Grand potential of free fermions on the Cairo pentagonal lattice with two types of bond at T = 1

The infinite Cairo pentagonal lattice has sites A to F in each cell (r₁,r₂). With a bare letter meaning cell 0, the bonds of type 1 are the translates of A–B, A–C, A–E(0,−1), B–C(1,0), B–D, B–F(0,−1), C–E, D–E and E–F(−1,0); those of type 2 are the translates of D–F. Spinless fermions hop with the one-particle matrix h, whose elements are −2 on type 1 and −1 on type 2, at zero chemical potential. With Boltzmann's constant 1, bound W = −T ln 2 − Ω, where Ω is the grand potential per site.

Bounds are rounded outwards (lower ones down, upper ones up), and the gaps between them come from the printed numbers.

Over h's eigenvalues ε, Ω = ⟨ε⟩/2 − T⟨ln 2cosh(ε/2T)⟩. So W is the mean of g(x) = ln cosh((1/2)√x) over the spectrum of x = h². As a sum of T ln(1 + x/ν²) over Matsubara frequencies ν, g has derivatives of alternating sign. The absolute entries of h map the site weights (3, 3, 3, 2, 3, 2) to (18, 20, 18, 14, 20, 14), at most 7 times as much, so x ≤ 49.

Summing the squares in a row of hᵏ gives the diagonal of h²ᵏ.
At A and C, h²: 3×2² = 12; h⁴: 12² + 8×4² = 272; h⁶: 2×48² + 40² + 14×8² + 4×4² = 7168; h⁸: 272² + 4×128² + 4×116² + 2×32² + 10×24² + 16×16² + 2×8² = 205376.
At B and E, h²: 4×2² = 16; h⁴: 16² + 6×4² + 2×2² = 360; h⁶: 2×48² + 2×42² + 16×8² + 4×4² = 9224.
At D and F, h²: 2×2² + 1² = 9; h⁴: 9² + 6×4² + 2×2² = 185; h⁶: 2×42² + 17² + 10×8² + 8×4² = 4585.

For k = 0, 1, …, the moments mₖ = ⟨xᵏ⟩ begin 1, 37/3, 817/3, 20977/3, 592321/3, 6009179, 583252129/3, 6606030203. The means of (49 − x)xᵏ begin 110/3, 332, 6352, 145184, 10996192/3, 300097184/3.

A Gauss, Radau or Lobatto rule replaces the spectrum by a few weighted nodes with the same moments up to order K, fixing none, one or both ends of x's range as nodes. The others are the roots of a polynomial that is orthogonal under the weight which vanishes at those ends. The rule integrates a Hermite interpolant of g, whose remainder has one sign, so rules with a node at 0 give lower bounds and the others upper bounds.
K = 1: Lobatto gives (110/147) g(0) + (37/147) g(49), so W ≥ 0.706.
   Gauss gives g(37/3), so W ≤ 1.093.
K = 2: Radau gives 0.4415 g(0) + 0.5585 g(817/37), so W ≥ 0.930.
   Radau gives 0.9179 g(498/55) + (541/6591) g(49) ≈ 0.7890 + 0.2305, so W ≤ 1.020.
K = 3: Lobatto gives 0.3942 g(0) + 0.58099 g(1588/83) + 0.02485 g(49) ≈ 0 + 0.87521 + 0.06977, so W ≥ 0.944.
   Gauss, from the roots of 541x² − 16351x + 54330, gives 0.6228 g(3.801) + 0.3772 g(26.42) ≈ 0.2583 + 0.7102, so W ≤ 0.969.
K = 4: Radau, from the roots of 9055x² − 398139x + 3657644, gives 0.3317 g(0) + 0.466529 g(13.0749) + 0.201771 g(30.8941) ≈ 0 + 0.53247 + 0.42167, so W ≥ 0.9541.
   Radau, from the roots of 23003x² − 602728x + 1472472, gives 0.5507 g(2.727) + 0.438100 g(23.4754) + 0.011164 g(49) ≈ 0.16961 + 0.76109 + 0.03135, so W ≤ 0.9621.
K = 5: Lobatto, from the roots of 184059x² − 6907105x + 51661172, gives 0.3043 g(0) + 0.39784 g(10.314) + 0.29222 g(27.212) + 0.005673 g(49) ≈ 0 + 0.3788 + 0.5612 + 0.0159, so W ≥ 0.9559.
   Gauss, from the roots of 2729793x³ − 150942157x² + 2037056716x − 3104741328, gives 0.47059 g(1.7419) + 0.431055 g(18.7751) + 0.098354 g(34.777) ≈ 0.09579 + 0.64072 + 0.22210, so W ≤ 0.9587.

Gaps are relative to the last row's midpoint, W ≈ 0.958, and some odd K are skipped.
K | W ≥ | W ≤ | gap/W
6 | 0.95716 | 0.95807 | 0.095%
7 | 0.95734 | 0.95766 | 0.033%
8 | 0.95750 | 0.95761 | 0.011%
10 | 0.957545 | 0.957560 | 0.0016%
12 | 0.9575508 | 0.9575526 | 0.00019%
13 | 0.95755117 | 0.95755181 | 6.7×10⁻⁵%
These rules and 20 exact moments took 0.2 s. The high-temperature series begins with about 1.5417 − 1.4184 + 2.4279 − 5.2029 ≈ −2.652, with growing terms from the second on. Over a range of T, K = 8 gives:
T | W ≥ | W ≤
4 | 0.365349 | 0.365350
2 | 0.643857 | 0.643858
1 | 0.95750 | 0.95761
1/2 | 1.1921 | 1.1959
1/4 | 1.326 | 1.346

Now reverse the hopping's sign on the B–C(1,0) bonds.
At A and C, h²: 3×2² = 12; h⁴: 12² + 8×4² = 272; h⁶: 2×48² + 40² + 14×8² + 4×4² = 7168; h⁸: 272² + 4×128² + 4×116² + 5×24² + 16×16² + 7×8² = 200768.
At B and E, h²: 4×2² = 16; h⁴: 16² + 6×4² + 2×2² = 360; h⁶: 2×48² + 2×42² + 16×8² + 4×4² = 9224; h⁸: 360² + 2×144² + 2×132² + 2×128² + 2×58² + 6×24² + 10×16² + 12×8² = 252200.
At D and F, h²: 2×2² + 1² = 9; h⁴: 9² + 6×4² + 2×2² = 185; h⁶: 2×42² + 17² + 10×8² + 8×4² = 4585; h⁸: 185² + 4×116² + 2×104² + 2×58² + 5×24² + 12×16² + 9×8² + 2×4² = 122969.
The moments become 1, 37/3, 817/3, 20977/3, 191979, 5456219, …, first differing at m₄. With the same K for both models, it takes K = 5 to prove that this lowers Ω, by W ≥ 0.9590 against the old bound, W ≤ 0.9587.